Exactly solvable pieces for the spin-1/2 Heisenberg model on the triakis triangular lattice with centred triangles, J = (2/3, 1, 1, 1/2)

Spins 1/2 sit on the infinite triakis triangular lattice with centred triangles. Its 2D cell has nine sites (A, B1, B2, C1 to C6), and A(1,0) is A shifted by (1,0) cells. Each cell's 27 bonds form four symmetry classes:
class 1, J₁ = 2/3: A–A(1,0), A–A(0,1), A–A(1,−1) (making a connected net)
class 2, J₂ = 1: A–B1, A–B1(−1,0), A–B1(0,−1), A–B2, A–B2(0,−1), A–B2(1,−1) (making a connected net)
class 3, J₃ = 1: A–C1, A–C1(1,−1), A–C2, A–C2(0,−1), A–C3, A–C3(0,−1), A–C4(−1,0), A–C4(0,−1), A–C5, A–C5(−1,0), A–C6, A–C6(1,0) (spokes, making a connected net)
class 4, J₄ = 1/2: B1–C2, B1–C4, B1–C5, B2–C1, B2–C3, B2–C6(0,1) (spokes, making three-arm stars)
H = Σ J Sᵢ·Sⱼ counts each bond once, with ħ = 1. Bound the ground-state energy per site, e.

Decimal bounds are rounded outwards (lower ones down, upper ones up). Gaps and percentages come from the printed numbers.

Let cₖ be the mean of ⟨S·S⟩ over class k. The classes have 1/3, 2/3, 4/3 and 2/3 bonds per site, so e = (2/9)c₁ + (2/3)c₂ + (4/3)c₃ + (1/3)c₄. An operator inequality on a small piece, averaged over its symmetry copies, constrains c₁, c₂, c₃ and c₄ in any state. Minimizing e under such constraints gives a lower bound. A piece's sites are numbered as listed, and a sum of spins shares its letter with its quantum number.

Single bonds allow −3/4 ≤ c₁, c₂, c₃, c₄ ≤ 1/4, so e ≥ −23/12, with the optimum c = (−3/4, −3/4, −3/4, −3/4).

Stars.
(a) On the six-arm star {B1, A, C2, C4, C5, A(1,0), A(0,1)}, K = S₂+…+S₇ and T = S₁+K give S₁·K = (1/2)T(T+1) − (1/2)K(K+1) − 3/8, with minimum −2 at (K, T) = (3, 5/2) (next −3/2 at (2, 3/2), then −1 at (1, 1/2)). Its bonds 1–2, 1–6, 1–7 (class 2) and 1–3, 1–4, 1–5 (class 4) give 3c₂ + 3c₄ ≥ −2, which the last optimum's −9/2 violates.
(b) On the twelve-arm star {A, C1, C2, C3, C5, C6, C2(0,−1), C3(0,−1), C4(−1,0), C4(0,−1), C5(−1,0), C6(1,0), C1(1,−1)}, K = S₂+…+S₁₃ and T = S₁+K give S₁·K = (1/2)T(T+1) − (1/2)K(K+1) − 3/8, with minimum −7/2 at (K, T) = (6, 11/2) (next −3 at (5, 9/2), then −5/2 at (4, 7/2)). Its twelve bonds of class 3 give 12c₃ ≥ −7/2, which the last optimum's −9 violates.
(c) On the 18-arm star {A, B1, B2, C1, C2, C3, C5, C6, B1(−1,0), B1(0,−1), B2(0,−1), C2(0,−1), C3(0,−1), C4(−1,0), C4(0,−1), C5(−1,0), C6(1,0), B2(1,−1), C1(1,−1)}, K = S₂+…+S₁₉ and T = S₁+K give S₁·K = (1/2)T(T+1) − (1/2)K(K+1) − 3/8, with minimum −5 at (K, T) = (9, 17/2) (next −9/2 at (8, 15/2), then −4 at (7, 13/2)). Its six class-2 and twelve class-3 bonds give 6c₂ + 12c₃ ≥ −5, which the last optimum's −27/2 violates.
(d) The 18-arm star {A, C1, C2, C3, C5, C6, A(1,0), A(−1,0), A(0,1), A(0,−1), C2(0,−1), C3(0,−1), C4(−1,0), C4(0,−1), C5(−1,0), C6(1,0), A(1,−1), A(−1,1), C1(1,−1)} has the levels of (c). Its six class-1 and twelve class-3 bonds give 6c₁ + 12c₃ ≥ −5, which the last optimum's −27/2 violates.
By (a), (b), (c) and (d), e = (1/9)(3c₂ + 3c₄) + (1/54)(12c₃) + (1/18)(6c₂ + 12c₃) + (1/27)(6c₁ + 12c₃) ≥ −2/9 − 7/108 − 5/18 − 5/27 = −3/4, now at c = (−1/4, −1/4, −7/24, −5/12).

Simplices.
(e) On the triangle {A, B1, A(0,1)}, T = S₁+S₂+S₃ gives S₁·S₂ + S₁·S₃ + S₂·S₃ = (1/2)T(T+1) − 9/8, with minimum −3/4 at T = 1/2 (next 3/4 at 3/2). Its bonds 1–3 (class 1) and 1–2, 2–3 (class 2) give c₁ + 2c₂ ≥ −3/4, which the last optimum's −3/4 just meets.
(f) The triangle {A, C5, A(1,0)} has the levels of (e). Its bonds 1–3 (class 1) and 1–2, 2–3 (class 3) give c₁ + 2c₃ ≥ −3/4, which the last optimum's −5/6 violates.
(g) The triangle {A, B1, C2} has the levels of (e). Its bonds 1–2 (class 2), 1–3 (class 3) and 2–3 (class 4) give c₂ + c₃ + c₄ ≥ −3/4, which the last optimum's −23/24 violates.
By (c), (e), (f) and (g), e = (4/81)(6c₂ + 12c₃) + (1/54)(c₁ + 2c₂) + (11/54)(c₁ + 2c₃) + (1/3)(c₂ + c₃ + c₄) ≥ −20/81 − 1/72 − 11/72 − 1/4 = −215/324, now at c = (−7/36, −5/18, −5/18, −7/36).

Complete multipartite pieces.
(h) On the triangular bipyramid {A, B1, A(0,1), C2, A(1,0)}, K = S₄+S₅ and T = S₁+S₂+S₃+K give S₁·S₂ + S₁·S₃ + S₁·K + S₂·S₃ + S₂·K + S₃·K = (1/2)T(T+1) − (1/2)K(K+1) − 9/8, with minimum −7/4 at (K, T) = (1, 1/2) (next −3/4 at (0, 1/2), then −1/4 at (1, 3/2)). Its bonds 1–3, 1–5, 3–5 (class 1), 1–2, 2–3, 2–5 (class 2), 1–4, 3–4 (class 3) and 2–4 (class 4) give 3c₁ + 3c₂ + 2c₃ + c₄ ≥ −7/4, which the last optimum's −13/6 violates.
By (b), (c), (g) and (h), e = (5/108)(12c₃) + (5/162)(6c₂ + 12c₃) + (7/27)(c₂ + c₃ + c₄) + (2/27)(3c₁ + 3c₂ + 2c₃ + c₄) ≥ −35/216 − 25/162 − 7/36 − 7/54 = −415/648, now at c = (−5/72, −1/4, −7/24, −5/24).

Pieces with weighted inner bonds.
(i) On the 5-site piece {A, A(1,0), C6(1,0), B1, C5}, K = S₄+S₅, L = S₃+K and T = S₁+S₂+L give 2(S₁·S₂ + S₁·L + S₂·L) + 3S₄·S₅ = T(T+1) − L(L+1) + (3/2)K(K+1) − 15/4, with minimum −15/4 at (K, L, T) = (0, 1/2, 1/2) and (1, 3/2, 1/2) (next −3/4). Its bonds 1–2 (class 1), 1–4, 2–4 (class 2), 1–3, 1–5, 2–3, 2–5 (class 3) and 4–5 (class 4), counted with their weights, give 2c₁ + 4c₂ + 8c₃ + 3c₄ ≥ −15/4, which the last optimum's −295/72 violates.
(j) On the 6-site piece {A, A(1,0), B1, C5, C6(1,0), B2(1,−1)}, K = S₃+S₄, L = S₅+S₆, M = K+L and T = S₁+S₂+M give S₁·S₂ + S₁·M + S₂·M + S₅·S₆ + S₃·S₄ = (1/2)T(T+1) − (1/2)M(M+1) + (1/2)L(L+1) + (1/2)K(K+1) − 9/4, with minimum −9/4 at (K, L, M, T) = (0, 0, 0, 0), (0, 1, 1, 0) and (1, 1, 2, 1) (next −5/4), up to swapping like groups of sites. Its one class-1, four class-2, four class-3 and two class-4 bonds give c₁ + 4c₂ + 4c₃ + 2c₄ ≥ −9/4, which the last optimum's −191/72 violates.
(k) On the 8-site piece {A, A(1,0), B1, C5, A(0,1), B2(1,−1), C6(1,0), A(1,−1)}, K = S₁+S₂, L = S₄+S₅, M = S₃+L, N = S₇+S₈, P = S₆+N, Q = M+P and T = K+Q give 3K·Q + 2S₆·N + 2S₃·L + 6S₁·S₂ = (3/2)T(T+1) − (3/2)Q(Q+1) + P(P+1) − N(N+1) + M(M+1) − L(L+1) + (3/2)K(K+1) − 6, with minimum −17/2 at (K, L, M, N, P, Q, T) = (0, 1, 1/2, 1, 1/2, 0, 0), (0, 1, 1/2, 1, 1/2, 1, 1), (1, 1, 1/2, 1, 1/2, 1, 0), (1, 1, 1/2, 1, 3/2, 2, 1) and (1, 1, 3/2, 1, 3/2, 3, 2) (next −13/2), up to swapping like groups of sites. Its five class-1, six class-2, four class-3 and two class-4 bonds, counted with their weights, give 18c₁ + 16c₂ + 12c₃ + 4c₄ ≥ −17/2, which the last optimum's −115/12 violates.
By (b), (i), (j) and (k), e = (17/324)(12c₃) + (1/81)(2c₁ + 4c₂ + 8c₃ + 3c₄) + (23/162)(c₁ + 4c₂ + 4c₃ + 2c₄) + (1/324)(18c₁ + 16c₂ + 12c₃ + 4c₄) ≥ −119/648 − 5/108 − 23/72 − 17/648 = −373/648, now at c = (−1/9, −19/144, −7/24, −2/9).

Trial states give upper bounds.
Put B1, B2, C1, C2, C3, C4, C5 and C6 down and A up in every cell. Then 0 of 3, 6 of 6, 12 of 12 and 0 of 6 bonds are antiparallel, so c = (1/4, −1/4, −1/4, 1/4) and e ≤ −13/36 < −0.3611.
On each antiparallel bond, with i up and j down, now apply exp(−2iθ SˣᵢSʸⱼ), and write s = sin θ, u = cos θ. These gates commute, and a partner of spin S shortens a site's mean spin by u^(2S). Summing 2S over a site's partners gives m = 18 (A), 3 (B1, B2) and 2 (C1, C2, C3, C4, C5, C6). With g = uᵐ⁻¹, a gated bond's ⟨S·S⟩ is multiplied by gᵢgⱼ + s(gᵢ + gⱼ), and any other's by u^(2S) for each partner that its ends don't share:
  c₁ = (1/4)u²⁸
  c₂ = −(1/4)u¹⁹ − (1/4)su² − (1/4)su¹⁷
  c₃ = −(1/4)u¹⁸ − (1/4)su − (1/4)su¹⁷
  c₄ = (1/4)u
At s = 0.12, c ≈ (0.2041, −0.2739, −0.2757, 0.2482) and e ≤ −0.4221.

Each row keeps the pieces above it, except in the last column. Gaps run from the exact fractions above to the −0.4221 of the gated state, relative to its magnitude.
pieces added | inequalities kept for these pieces (the strongest for each left side) | e ≥ | gap | e ≥ from these and single bonds
single bonds | 8 | −1.9167 | 354% | −1.9167
stars | 17 | −0.7500 | 78% | −0.7500
simplices | 6 | −0.6636 | 57% | −0.8612
complete multipartite pieces | 24 | −0.6405 | 52% | −0.9630
pieces with weighted inner bonds | 201 | −0.5757 | 36% | −0.6945
The last column also rests on:
  2c₃ + 2c₄ ≥ −2, from equal weights on the square {A, B1, C2, C5} (opposite corners first)
  4c₃ ≥ −2, from equal weights on the square {A, A(1,0), C5, C6(1,0)} (opposite corners first)
  2c₂ + 4c₃ ≥ −5/2, from equal weights on the complete bipartite graph of 2 + 3 sites {A, A(1,0), B1, C5, C6(1,0)}
  for simplices, e = (4/9)(−c₁) + (1/6)(c₁ + 2c₂) + (1/2)(c₁ + 2c₃) + (1/3)(c₂ + c₃ + c₄) ≥ −1/9 − 1/8 − 3/8 − 1/4 = −31/36
  for complete multipartite pieces, e = (7/54)(2c₃ + 2c₄) + (1/108)(4c₃) + (2/9)(2c₂ + 4c₃) + (2/27)(3c₁ + 3c₂ + 2c₃ + c₄) ≥ −7/27 − 1/54 − 5/9 − 7/54 = −26/27
  for pieces with weighted inner bonds, e = (1/9)(−c₁) + (1/6)(−c₄) + (1/6)(2c₁ + 4c₂ + 8c₃ + 3c₄) ≥ −1/36 − 1/24 − 5/8 = −25/36
Of the inequalities kept in all rows together, 234 aren't printed above, as no bound in the table needs them.

So −0.5757 ≤ e ≤ −0.4221. The gated state leaves slack 0.1916 in (b), 1.6016 in (i), 0.7521 in (j) and 5.4758 in (k). Multiplied by 17/324, 1/81, 23/162 and 1/324, that is 7%, 13%, 70% and 11% of the gap of 0.1536 (101% in all, owing to rounding). With e ≤ −0.4221, single bonds and the lettered inequalities force c₁ ≥ −0.392; c₂ ≥ −0.500; −0.292 ≤ c₃ ≤ −0.063.

Varying J₄ alone also uses:
  3c₂ + 2c₃ + 9c₄ ≥ −4, from weights 3 (1–2, 1–3, 1–4, 1–5) and 1 (3–4, 3–5) on the 5-site piece {B1, C4, A, C2, C5}
  2c₁ + 4c₂ + 7c₃ + 4c₄ ≥ −15/4, from weights 3 (4–5) and 2 (1–2, 1–3, 1–4, 1–5, 2–3, 2–4, 2–5) on the 5-site piece {A, B1, C2, C5, A(1,0)}
  3c₁ + 4c₂ + 4c₃ ≥ −9/4, from weights 3 (1–2) and 1 (1–3, 1–4, 1–5, 1–6, 2–3, 2–4, 2–5, 2–6) on the 6-site piece {A, A(1,0), B1, C5, C6(1,0), B2(1,−1)}
  7c₁ + 4c₃ ≥ −9/4, from weights 3 (1–2) and 1 (1–3, 1–4, 1–5, 1–6, 2–3, 2–4, 2–5, 2–6) on the 6-site piece {A, A(1,0), C5, A(0,1), C6(1,0), A(1,−1)}
  6c₂ + 3c₃ + 6c₄ ≥ −13/4, from weights 2 (1–2, 1–3, 1–4, 1–5, 1–6, 1–7) and 1 (2–3, 4–5, 6–7) on the three-triangle windmill {B1, A, C5, C2, A(0,1), C4, A(1,0)}
The bound is then a broken line:
J₄ | optimal c | e ≥
0 to 5/12 | (−1/36, −1/4, −7/24, −1/36) | −91/162 − (1/54)J₄
5/12 to 10/21 | (−1/15, −53/240, −7/24, −1/15) | −119/216 − (2/45)J₄
10/21 to 7/12 | (−1/9, −19/144, −7/24, −2/9) | −325/648 − (4/27)J₄
7/12 to 5/6 | (−1/18, −17/144, −7/24, −5/18) | −311/648 − (5/27)J₄
5/6 to 1 | (−1/16, −5/48, −7/24, −7/24) | −17/36 − (7/36)J₄
1 to 5/3 | (−1/16, −7/288, −7/24, −107/288) | −181/432 − (107/432)J₄
5/3 to 2 | (−13/84, 181/4032, −7/24, −1591/4032) | −793/2016 − (1591/6048)J₄